The anatomy of a DQG certificate for CH₃AsH with C–As at 3.9 Å, (11e, 11o)

The model geometry is Cs, with these bond lengths in Å: C–As 1.97; C–H1 1.09; C–H2, C–H3 1.10; As–H4 1.53. Angles: H1–C–As 109°, H2–C–As 111°, H4–As–C 94°. Dihedrals: H2–C–As–H4 −60°, H1–C–As–H4 180°. From there C–As is set to 3.9 Å, the pieces moving rigidly. H is the Coulomb Hamiltonian of 11 electrons in the 11 natural orbitals of a ²A″ CASSCF/def2-SVP solution, with 16 inner orbitals (12 a′, 4 a″) kept full. This finite model is defined by its integrals in double precision, and its lower bounds say nothing about the continuum.

Orbitals (Cs labels; main atomic weights):
1 (a′): σ(C–H); C 2s 50%, H2/H3 1s 29%
2 (a′): σ(C–H1); C 2p 55%, H1 1s 28%
3 (a″): σ(C–H2, C–H3); C 2p 55%, H2/H3 1s 44%
4 (a′): σ(As–H4); As 4p 49%, H4 1s 48%
5 (a′): σ(C–As); As 4p 52%, C 2p 43%
6 (a″): As 4p
7 (a′): σ*(C–As); As 4p 48%, C 2p 44%
8 (a′): σ*(As–H4); H4 1s 47%, As 4p 44%
9 (a″): σ*(C–H2, C–H3); H2/H3 1s 53%, C 2p 40%
10 (a′): σ*(C–H1); C 2p 39%, H1 1s 28%
11 (a′): σ*(C–H); C 2s 36%, H2/H3 1s 26%, H1 1s 25%

The determinant Φ with occupations |22222100000⟩ and unpaired spins up lies at −2273.8659 hartree. E is H's lowest doublet eigenvalue, in millihartree (mEh) from there, and −E will be called the correlation energy. Which spin and symmetry blocks of the D, Q and G conditions carry the lower bound, and which squares hold its slack?

Energy bounds are rounded outwards (lower ones down, upper ones up). The gaps and percentages that follow come from the printed numbers, except the channels' shares in Φ and Ψ, which are rounded to add up to 100%.

⟨H⟩ is linear in the one- and two-electron density matrices (the moments), so its minimum under conditions that every state obeys is a lower bound, here certified in interval arithmetic. The minimizing moments are called the optimum. With annihilators a, occupations n = a†a and their total N, ⟨B†B⟩ ≥ 0 for any linear combination B of monomials aa (D), a†a† (Q) or a†a (G). The moments are averaged over the doublet (Φ's and Ψ's below, too), and obey the sum rules ⟨S²⟩ = 3/4 and ⟨X(N − 11)⟩ = 0 for X = 1 or a†a. So the 11 electrons form 35/2 singlet and 75/2 triplet pairs, as do the 11 holes. The singlet operators are P(p,q) = (a_p↑a_q↓ + a_q↑a_p↓)/√2, P(p,p) = a_p↑a_p↓ and C(p,q) = (a†_p↑a_q↑ + a†_p↓a_q↓)/√2, and the triplets are represented by R(p,q) = a_p↑a_q↑ and M(p,q) = a†_p↑a_q↓. Each condition thus splits into a singlet and a triplet channel, which are matrices with a row for each operator.

Full CI (52,128 ²A″ functions) gives a state Ψ with the leading weights |22222100000⟩ 0.493, |22220120000⟩ 0.265, |22221110000⟩ 0.192, |22202102000⟩ 0.0070, |22200122000⟩ 0.0038, |22201112000⟩ 0.0027 and occupations 1.983, 1.976, 1.976, 1.968, 1.239, 1.000, 0.762, 0.032, 0.022, 0.022, 0.020. With such a weight, Φ may lie well above the Hartree–Fock determinant, which would make relative gaps look smaller. Ψ proves E ≤ −211.59 and is numerically exact, so a lower bound's gap to that is its own slack. DQG gives E ≥ −229.33 in 4.6 s, a gap of 17.74 mEh, or 8.4% of the correlation energy.

The multipliers found write H − L = Σ w B†B, with L the bound and w ≥ 0 in mEh, up to the sum rules and the spin average. So in Φ the squares add up to −L = 229.33 mEh. These are the largest, with the leading terms of each normalized B (all such details are uncertified).
block | terms of B that annihilate Φ | its other terms | w | ⟨B†B⟩ in Φ | product
G singlet A′ | 0.42 C(8,8) − 0.27 C(5,7) − 0.23 C(11,11) + … | 0.41 C(4,4) + 0.31 C(6,6) − 0.24 C(1,1) − 0.21 C(7,5) − 0.20 C(2,2) + … | 1841 | 0.048 | 88.4
G singlet A′ | 0.51 C(2,10) − 0.50 C(3,9) + 0.50 C(1,11) + … | 0.19 C(4,4) − 0.12 C(3,3) − 0.12 C(2,2) + 0.10 C(6,6) − 0.10 C(1,1) + … | 966 | 0.025 | 24.2
G singlet A′ | 0.39 C(5,7) − 0.38 C(1,11) + 0.37 C(1,5) + … | −0.31 C(6,6) + 0.30 C(7,5) + 0.16 C(4,4) + 0.10 C(5,5) + … | 235 | 0.093 | 21.9
G triplet A′ | 0.94 M(4,8) − 0.25 M(8,8) − 0.20 M(4,4) + … | −0.12 M(8,4) + 0.04 M(6,6) − 0.02 M(7,5) | 1107 | 0.014 | 15.5
That is 65% of the sum.

In Ψ they add up to the gap, and the bound would be exact if every B annihilated Ψ. These are the largest there.
block | terms of B that annihilate Φ | its other terms | w | ⟨B†B⟩ in Ψ | product
G triplet A′ | 0.58 M(1,11) − 0.51 M(3,9) + 0.51 M(2,10) + … | 0.07 M(9,3) − 0.07 M(10,2) − 0.05 M(11,1) − 0.04 M(7,5) + 0.03 M(11,5) + … | 770 | 0.0012 | 0.924
G singlet A′ | 0.39 C(5,7) − 0.38 C(1,11) + 0.37 C(1,5) + … | −0.31 C(6,6) + 0.30 C(7,5) + 0.16 C(4,4) + 0.10 C(5,5) + … | 235 | 0.0037 | 0.870
Q singlet A′ | 0.78 P†(1,1) + 0.38 P†(2,2) + 0.37 P†(3,3) + … | 0.12 P†(7,7) + 0.06 P†(9,9) + 0.06 P†(10,10) + 0.06 P†(11,11) − 0.04 P†(7,11) + … | 296 | 0.0025 | 0.740
G triplet A′ | 0.63 M(1,1) − 0.46 M(9,9) − 0.45 M(10,10) + … | −0.01 M(7,5) + … | 222 | 0.0033 | 0.733
That is 18% of the sum.

Each channel's share of those two sums, over all its squares before rounding, and the bound without it:
channel | rows | in Φ | in Ψ | E ≥ without it | factor on the gap
D singlet | 66 | 5% | 11% | −235.7 | ×1.36
D triplet | 55 | < 1% | 8% | −231.9 | ×1.14
Q singlet | 66 | 13% | 11% | −238.2 | ×1.50
Q triplet | 55 | < 1% | 1% | −229.35 | ×1.00
G singlet | 121 | 66% | 44% | −2778 | ×145
G triplet | 121 | 16% | 25% | −253.5 | ×2.36

Without the G singlet, the optimum violates G, for example on orbitals 5 [σ(C–As)], 7 [σ*(C–As)] and 8 [σ*(As–H4)]. Take B₁ = n₈↑, B₂ = a†₇↓a₅↓ and B₃ = a†₅↑a₇↑.
rounded mean of | Ψ | optimum
B₁†B₁ = n₈↑ | 0.016 | 0.500
B₂†B₂ = n₅↓(1−n₇↓) = n₅↓ − n₅↓n₇↓ | 0.550 | 0.268
B₃†B₃ = (1−n₅↑)n₇↑ = n₇↑ − n₅↑n₇↑ | 0.312 | 0.249
B₁†B₂ = n₈↑a†₇↓a₅↓ | 0.000 | 0.247
B₁†B₃ = n₈↑a†₅↑a₇↑ | 0.000 | 0.303
B₂†B₃ = a†₅↓a₇↓a†₅↑a₇↑ = a†₅↑a†₅↓a₇↓a₇↑ | −0.378 | −0.291
For B = B₁ − B₂ − B₃, the last column gives ⟨B†B⟩ = 0.500 + 0.268 + 0.249 − 2×0.247 − 2×0.303 − 2×0.291 = −0.665, against 0.122 in Ψ.

Without the G triplet, the optimum violates G, for example on orbitals 4 [σ(As–H4)], 5 [σ(C–As)] and 8 [σ*(As–H4)]. Take B₁ = a†₄↑a₈↓ and B₂ = a†₅↑a₅↓.
rounded mean of | Ψ | optimum
B₁†B₁ = (1−n₄↑)n₈↓ = n₈↓ − n₄↑n₈↓ | 0.015 | 0.019
B₂†B₂ = (1−n₅↑)n₅↓ = n₅↓ − n₅↑n₅↓ | 0.103 | −0.004
B₁†B₂ = a†₈↓a₄↑a†₅↑a₅↓ = −a†₅↑a†₈↓a₅↓a₄↑ | 0.000 | −0.026
The last column's −0.004 for B₂ is already impossible, and the cross term makes it worse. For B = B₁ + B₂, ⟨B†B⟩ = 0.019 − 0.004 − 2×0.026 = −0.037, against 0.118 in Ψ.

Without the Q singlet, the optimum violates Q, for example on orbitals 4 [σ(As–H4)] and 6 [As 4p]. Take B₁ = a†₄↑a†₄↓ and B₂ = a†₆↑a†₆↓.
rounded mean of | Ψ | optimum
B₁†B₁ = (1−n₄↑)(1−n₄↓) = 1 − n₄↑ − n₄↓ + n₄↑n₄↓ | 0.014 | 0.017
B₂†B₂ = (1−n₆↑)(1−n₆↓) = 1 − n₆↑ − n₆↓ + n₆↑n₆↓ | 0.000 | −0.004
B₁†B₂ = a₄↓a₄↑a†₆↑a†₆↓ = a†₆↑a†₆↓a₄↓a₄↑ | 0.000 | −0.056
The last column's −0.004 for B₂ is already impossible, and the cross term makes it worse. For B = B₁ + B₂, ⟨B†B⟩ = 0.017 − 0.004 − 2×0.056 = −0.099, against 0.014 in Ψ.

Without the D singlet, the optimum violates D, for example on orbitals 6 [As 4p] and 8 [σ*(As–H4)]. Take B₁ = a₈↓a₈↑ and B₂ = a₆↓a₆↑.
rounded mean of | Ψ | optimum
B₁†B₁ = n₈↑n₈↓ | 0.014 | 0.017
B₂†B₂ = n₆↑n₆↓ | 0.000 | 0.001
B₁†B₂ = a†₈↑a†₈↓a₆↓a₆↑ | 0.000 | −0.058
In the last column the cross term's size exceeds the Cauchy–Schwarz limit √(0.017×0.001) = 0.004. For B = B₁ + B₂, ⟨B†B⟩ = 0.017 + 0.001 − 2×0.058 = −0.098, against 0.014 in Ψ.

Without the D triplet, the optimum violates D, for example on orbitals 3 [σ(C–H2, C–H3)] and 9 [σ*(C–H2, C–H3)]. For B = a₉↑a₃↑, B†B = n₃↑n₉↑ has the mean 0.0025 in Ψ, but −0.0012 in that optimum.

Dropping a single symmetry block of G gives these lower bounds, and factors on the gap.
symmetry | rows | singlet | triplet
A′ | 73 | −2734 (×142) | −252.6 (×2.31)
A″ | 48 | −237.7 (×1.47) | −230.64 (×1.07)